Exactly solvable pieces for the SU(3) Heisenberg model on a bond-depleted checkerboard lattice, J = (1, 2/3, 1, 3/4)

SU(3) spins, each with three colours, sit on an infinite checkerboard lattice with 1/3 of its bonds removed. Its 2D cell has four sites (A, B, C1, C2), and B(0,−1) is B shifted by (0,−1) cells. Each cell's eight bonds form four symmetry classes:
class 1, J₁ = 1: A–C1, A–C2 (making three-site paths)
class 2, J₂ = 2/3: A–B, A–B(0,−1) (making chains)
class 3, J₃ = 1: A–C1(−1,0), A–C2(1,0) (making three-site paths)
class 4, J₄ = 3/4: B–C1, B–C2(0,1) (making three-site paths)
H = Σ J Pᵢⱼ counts each bond once, and Pᵢⱼ swaps two sites' colours. Bound the ground-state energy per site, e.

Decimal bounds are rounded outwards (lower ones down, upper ones up). Gaps and percentages come from the printed numbers.

Let pₖ be the mean of ⟨P⟩ over class k. The classes have 1/2, 1/2, 1/2 and 1/2 bonds per site, so e = (1/2)p₁ + (1/3)p₂ + (1/2)p₃ + (3/8)p₄. An operator inequality on a small piece, averaged over its symmetry copies, constrains p₁, p₂, p₃ and p₄ in any state. Minimizing e under such constraints gives a lower bound. A piece's sites are numbered as listed. The sum C of all swaps within a set equals Σ (column − row) over the boxes of its Young diagram, which has at most three rows, and subsets' diagrams combine by the Littlewood–Richardson rule. Diagrams are given by row lengths, in the order of the C terms.

Single bonds allow −1 ≤ p₁, p₂, p₃, p₄ ≤ 1, so e ≥ −41/24, with the optimum p = (−1, −1, −1, −1).

Stars.
(a) On the three-arm star {B, A, C1, C2(0,1)}, P₁₂+P₁₃+P₁₄ = C(1…4) − C(2…4) has minimum −2, at [2,1,1] [2,1] (C = −2, 0), and next −1, at [3,1] [3] (C = 2, 3). Its bonds 1–2 (class 2) and 1–3, 1–4 (class 4) give p₂ + 2p₄ ≥ −2, which the last optimum's −3 violates.
(b) On the four-arm star {A, C1, C2, C1(−1,0), C2(1,0)}, P₁₂+P₁₃+P₁₄+P₁₅ = C(1…5) − C(2…5) has minimum −2, at [2,2,1] [2,2] (C = −2, 0) and [3,1,1] [3,1] (C = 0, 2), and next −1, at [4,1] [4] (C = 5, 6). Its bonds 1–2, 1–3 (class 1) and 1–4, 1–5 (class 3) give 2p₁ + 2p₃ ≥ −2, which the last optimum's −4 violates.
(c) The four-arm star {B, A, C1, A(0,1), C2(0,1)} has the levels of (b). Its bonds 1–2, 1–4 (class 2) and 1–3, 1–5 (class 4) give 2p₂ + 2p₄ ≥ −2, which the last optimum's −4 violates.
By (a), (b) and (c), e = (1/24)(p₂ + 2p₄) + (1/4)(2p₁ + 2p₃) + (7/48)(2p₂ + 2p₄) ≥ −1/12 − 1/2 − 7/24 = −7/8, now at p = (0, 0, −1, −1).

Simplices gain nothing, as p = (0, 0, −1, −1) still satisfies the one inequality kept for these pieces: p₁ + p₂ + p₄ ≥ −3, from equal weights on the triangle {A, B, C1}.

Complete multipartite pieces.
(d) On the square {A, A(1,0), C1, C2(1,0)} (opposite corners first), P₁₃+P₁₄+P₂₃+P₂₄ = C(1…4) − C(3,4) − C(1,2) has minimum −2, at [2,1,1] [2] [1,1] (C = −2, 1, −1) and [2,2] [2] [2] (C = 0, 1, 1), up to swapping like groups of sites, and next 0, for example at [2,1,1] [1,1] [1,1] (C = −2, −1, −1). Its bonds 1–3, 2–4 (class 1) and 1–4, 2–3 (class 3) give 2p₁ + 2p₃ ≥ −2, which the last optimum's −2 just meets.
They gain nothing, as p = (0, 0, −1, −1) still satisfies the one inequality kept for these pieces.

Pieces with weighted inner bonds gain nothing, as p = (0, 0, −1, −1) still satisfies all 15 inequalities kept for these pieces, which aren't listed here.

Trial states give upper bounds.
A group of n sites, antisymmetrized in n colours, has P = −1 inside. Between groups of n and m sites with s colours in common, ⟨P⟩ = s/(nm).
Colour {A, C2(1,0)} with 1,2, {B, C1} with 2,3, {C2, B(0,−1)} with 2,3 and {A(0,1), C1(0,1)} with 1,3, and repeat by (2,0) and (1,−1). Then p₁ = (−1 + 3 × 1/4)/4 = −1/16, p₂ = 1/4, p₃ = (−1 + 3 × 1/4)/4 = −1/16 and p₄ = (2 × (−1) + 2 × 1/4)/4 = −3/8, so e ≤ −23/192 < −0.1197.
Colour {A, B, C1} with 1,2,3, {C2, B(0,−1), C1(0,−1)} with 1,2,3, {A(0,1), C1(0,1), C2(1,1)} with 1,2,3 and {B(0,1), A(0,2), C2(0,2)} with 1,2,3, and repeat by (1,0) and (0,3). Then p₁ = (3 × (−1) + 3 × 1/3)/6 = −1/3, p₂ = (2 × (−1) + 4 × 1/3)/6 = −1/9, p₃ = (−1 + 5 × 1/3)/6 = 1/9 and p₄ = (4 × (−1) + 2 × 1/3)/6 = −5/9, so e ≤ −77/216 < −0.3564.
Random colours have e = 41/72, and the second state gains 25/27 on that.

Each row keeps the pieces above it, except in the last column. Gaps run from the exact fractions above to the −77/216 of the second state, relative to that gain.
pieces added | inequalities kept for these pieces (the strongest for each left side) | e ≥ | gap | e ≥ from these and single bonds
single bonds | 8 | −1.7084 | 146% | −1.7084
stars | 23 | −0.8750 | 56% | −0.8750
simplices | 1 | −0.8750 | 56% | −1.7084
complete multipartite pieces | 1 | −0.8750 | 56% | −1.2084
pieces with weighted inner bonds | 15 | −0.8750 | 56% | −1.7084
The last column also rests on:
  for complete multipartite pieces, e = (1/3)p₂ + (3/8)p₄ + (1/4)(2p₁ + 2p₃) ≥ −1/3 − 3/8 − 1/2 = −29/24
Of the inequalities kept in all rows together, 35 aren't printed above, as no bound in the table needs them.

So −0.8750 ≤ e ≤ −0.3564. The second state leaves slack 7/9 in (a), 14/9 in (b) and 2/3 in (c). Multiplied by 1/24, 1/4 and 7/48, that is 6%, 75% and 19% of the gap of 14/27.

With unweighted pieces alone, the bound depends on the number of colours as follows:
colours | inequalities that decide | e ≥
2 | 2p₃ ≥ −1 (two-arm star); 2p₄ ≥ −1 (two-arm star); 2p₁ + 2p₃ ≥ −1 (four-arm star); p₁ + p₂ + p₄ ≥ 0 (triangle) | −13/48
3 | p₂ + 2p₄ ≥ −2 (three-arm star); 2p₁ + 2p₃ ≥ −2 (four-arm star); 2p₂ + 2p₄ ≥ −2 (four-arm star) | −7/8
4 | p₄ ≥ −1 (bond); 2p₁ + 2p₃ ≥ −3 (four-arm star); 2p₁ + 2p₂ + 2p₃ ≥ −3 (six-arm star) | −9/8
5 | p₁ ≥ −1 (bond); p₃ ≥ −1 (bond); p₄ ≥ −1 (bond); 2p₁ + 2p₂ + 2p₃ ≥ −4 (six-arm star) | −11/8
6 | p₁ ≥ −1 (bond); p₃ ≥ −1 (bond); p₄ ≥ −1 (bond); 2p₁ + 2p₂ + 2p₃ ≥ −5 (six-arm star) | −37/24
8 | p₁ ≥ −1 (bond); p₂ ≥ −1 (bond); p₃ ≥ −1 (bond); p₄ ≥ −1 (bond) | −41/24